A stack of three layers of electrons

Fermions with the Coulomb interaction fill parallel planes, each with density 1/(πr_s²) and a neutralizing background in that plane, with no tunnelling. In Hartree units, we bound the ground-state energy per particle, ε, for d = 20, 40 and 100.

Layer | Height z | Charge | r_s | Flavours | Principal masses
1 | 0 | −1 | 50 | 4 | 0.5, 4.5
2 | d | −1 | 30 | 6 | 2, 18
3 | 2d | −1 | 30 | 4 | 1, 9

Bounds on ε are rounded outwards (lower ones down, upper ones up). Gaps and the trial's gain come from the printed numbers.

A layer with ν flavours has kinetic energy at least t = 1/(ν m r_s²), and its Fermi sea has the exchange energy −8/(3π√ν r_s), with m the masses' geometric mean and exchange reduced by the ellipse. From above, each layer is independently a sea, a polarized sea or a crystal (a polarized determinant of Gaussians on a triangular lattice). Let x be its share of the particles.

Layer | Share x | t | Exchange | Best state | Kinetic | Potential
1 | 9/59 | 0.00006667 | −0.00789 | crystal | 0.00146 | −0.02082
2 | 25/59 | 0.00003086 | −0.0107 | crystal | 0.00139 | −0.03532
3 | 25/59 | 0.00009259 | −0.0131 | crystal | 0.00202 | −0.03470
So Σxt = 0.000062 and ε ≤ −0.0311.

From below (Onsager, Lieb–Narnhofer), smear each charge of layer i, and its background, over a ball of radius Rᵢ, and let zᵢⱼ be the layers' distances. By Newton's theorem that can only lower repulsion. The smeared energy is positive, once the self-energies 3x/(5R) are added. A sheet's potential is −2πn|z|, so unsmearing the backgrounds costs xᵢ⟨|zᵢⱼ + h − h′| − zᵢⱼ⟩/r_s,j² for each ordered pair of layers, h and h′ being heights in their balls. Within a layer that's 18xR/(35r_s²). For hollow shells 3/5 and 18/35 become 1/2 and 2/3.

d = 20 | 1 | 2 | 3
R | 32 | 25 | 26
R/r_s | 0.64 | 0.83 | 0.87
self-energy | 0.002860 | 0.010169 | 0.009778
own background | 0.001004 | 0.006053 | 0.006295
The overlap 2–3 (25 + 26 > 20) costs 0.001507, 1–2 (32 + 25 > 20) costs 0.000828 and 1–3 (32 + 26 > 40) costs 0.000028. So ε ≥ 0.000062 − 0.022807 − 0.013352 − 0.002363, which certifies −0.0385.

d = 40 | 1 | 2 | 3
R | 42 | 30 | 31
R/r_s | 0.84 | 1.0 | 1.0
self-energy | 0.002179 | 0.008475 | 0.008201
own background | 0.001318 | 0.007264 | 0.007506
The overlap 1–2 (42 + 30 > 40) costs 0.000192 and 2–3 (30 + 31 > 40) costs 0.000130. So ε ≥ 0.000062 − 0.018855 − 0.016088 − 0.000322, which certifies −0.0353.

d = 100 | 1 | 2 | 3
R | 54 | 32 | 32
R/r_s | 1.1 | 1.1 | 1.1
self-energy | 0.001695 | 0.007945 | 0.007945
own background | 0.001695 | 0.007748 | 0.007748
No two layers' balls overlap. So ε ≥ 0.000062 − 0.017585 − 0.017191, which certifies −0.0348.

ε ≥ | d = 20 | d = 40 | d = 100
equal shells | −0.0404 (R = 21) | −0.0369 (R = 25) | −0.0366 (R = 27)
unequal shells | −0.0402 | −0.0366 | −0.0361
unequal balls | −0.0385 | −0.0353 | −0.0348
best gap/0.0312, the trial's gain over Σxt | 24% | 13% | 12%